A Landau-level droplet of twelve bosons at L = 22 with V₀ and V₂ repulsion: bounds from pair numbers

Twelve bosons in the plane are restricted to one Landau level, with orbitals of angular momentum 0, 1, 2, … and total angular momentum L = 22, which leaves 905 states. A pair of relative angular momentum m (even) has the energy V_m = 1 at m = 0, 0.5 at m = 2 and 0 beyond. Bound the least interaction energy E.

After allowing for any numerical error, bounds are rounded outwards (lower ones down, upper ones up).

The energy is Σ V_m n_m, where n_m ≥ 0 is the mean number of pairs with that m, so conditions on the n_m bound it from below. The m of the 66 pairs sum to 12/2 times the part of L that isn't in the centre of mass, so Σ m n_m ≤ 12·22/2 = 132, a mean m ≤ 2. The optimum, on the convex hull of V_m, is n₀ = 33 and n₄ = 33, with V₀ = 1 and V₄ = 0, so E ≥ 33·1 + 33·0 → 33.00.

The guiding-centre structure factor at wave number √x is a mean square. Averaged over directions, that says S(x) = 6 exp(x/2) + Σ n_m L_m(x) ≥ 0, with Laguerre's L_m. That optimum satisfies this at all 19 points tried, so nothing is gained.

From above, the best single configuration, in the orbitals 0¹ 2¹¹ (exponents are occupations), has n₀, n₂, …, n₁₄ ≈ 26.13, 19.25, 20.63, 0, 0, 0, 0, 0 and, from all its unrounded n_m, E ≤ 35.75. Diagonalization gives 24.69, 16.62, 24.69, 0, 0, 0, 0, 0 and E ≤ 33.01. So the pair bound is already sharp, to within 10⁻⁶ before rounding.

For L = 19 to 24, the best of these methods, rerun at each L, put E in [37.50, 37.51], [36.00, 36.01], [34.50, 34.51], [33.00, 33.01], [31.50, 31.51], [30.00, 30.01]. So it falls strictly on reaching L = 20, 21, 22, 23 and 24, where the lowest state can't be a centre-of-mass excitation.